Stability against breakup of charges (+3, +3, −2, −4) of masses (5, 1.5, 1, 1) in a plane

Four point charges move in a continuous plane, with H = Σ pᵢ²/2mᵢ + Σᵢ<ⱼ qᵢqⱼ/rᵢⱼ and ħ = 1. Particles 1 to 4 have charges +3, +3, −2, −4 and masses 5, 1.5, 1, 1. E is the bottom of the spectrum, at zero total momentum. Labels such as 13 name groups of particles. Is there a bound state, and by how much?

All bounds are rounded outwards (lower ones down, upper ones up). Percentages come from the printed numbers and, except the first trial function's, are rounded down.

By the HVZ theorem the continuum starts at the lowest breakup into two fragments. A trial energy proves binding only against lower bounds on those. A fragment with no attraction counts as 0, and a pair with attraction −g/r and ν = 1/mᵢ + 1/mⱼ has −2g²/ν. Triples are bounded below by a verified local energy (Barta) or by their pairs. Upper bounds come from Gaussians or from their own breakups. Rounded outwards:
13: g = 6, ν = 1.2, energy −60
14: g = 12, ν = 1.2, energy −240
23: g = 6, ν = 5/3, energy −43.2
24: g = 12, ν = 5/3, energy −172.8
123: [−60.10, −60.00], not shown to be below its pair 13
124: [−282.13, −280.16], at least 16% below its pair 14
134: [−240.42, −240.00], not shown to be below its pair 14
234: [−173.05, −172.80], not shown to be below its pair 24

The breakups are:
fragments | their charges | energy
14 + 23 | −1, +1 | −283.2
124 + 3 | +2, −2 | [−282.13, −280.16]
134 + 2 | −3, +3 | [−240.42, −240.00]
13 + 24 | +1, −1 | −232.8
234 + 1 | −3, +3 | [−173.05, −172.80]
123 + 4 | +4, −4 | [−60.10, −60.00]
12 + 34 | +6, −6 | 0
The lowest is 14 + 23. If the lowest breakup has oppositely charged fragments, their 1/r tail binds them. Here every breakup is of that type. So the system is bound whatever a trial function gives.

A first trial function is exp(−Σ aᵢⱼrᵢⱼ²), with a₁₃ = 1.3, a₁₄ = 160, a₂₃ = 20, a₂₄ = 1.4 and the rest zero. Its kinetic energy is Σaν ≈ (1.3 × 1.2 + 160 × 1.2 + 20 × 5/3 + 1.4 × 5/3) ≈ 229. Each ⟨1/r⟩ is √(2π/Ω), where Ω is the pair's resistance in a network of conductances aᵢⱼ: Ω₁₂ = 0.3834, Ω₁₃ = 0.3849, Ω₁₄ = 0.006225, Ω₂₃ = 0.04838, Ω₂₄ = 0.3829, Ω₃₄ = 0.3849. The potential energy is 9 × 4.048 − 6 × 4.040 − 12 × 31.77 − 6 × 11.40 − 12 × 4.051 + 8 × 4.040 ≈ −454. The total, about −225, is 21% short of −283.20.

Sums of such Gaussians, with every aᵢⱼ locally optimized as a random search adds terms, under a growing cap on their widths, give in ball arithmetic the upper bounds U. Margins are relative, and rounded down.
Gaussians | U | margin below −283.20 | seconds
1 | −225 | −20.6% | 0.02
3 | −275 | −2.90% | 0.08
8 | −300 | 5.93% | 0.2
20 | −310.12 | 9.50% | 0.7
60 | −312.80 | 10.4% | 1.9
200 | −313.10 | 10.5% | 8.2

U first passes −283.20 with eight Gaussians. The system is bound, by at least 29.9. A separate splitting of H into triples gives E ≥ −347.9, so the binding energy is at most 64.7.

In the last trial state (⟨1/r⟩ is rounded so as to raise the energy, and ⟨r⟩ is uncertified):
pairs | qᵢqⱼ | ⟨1/r⟩ | ⟨r⟩ | ⟨r⟩ of the pair alone
12 | +9 | 13.532 | 0.113 | –
13 | −6 | 12.543 | 0.153 | 0.100
14 | −12 | 35.839 | 0.0582 | 0.0500
23 | −6 | 13.086 | 0.148 | 0.139
24 | −12 | 20.301 | 0.103 | 0.0694
34 | +8 | 9.9344 | 0.163 | –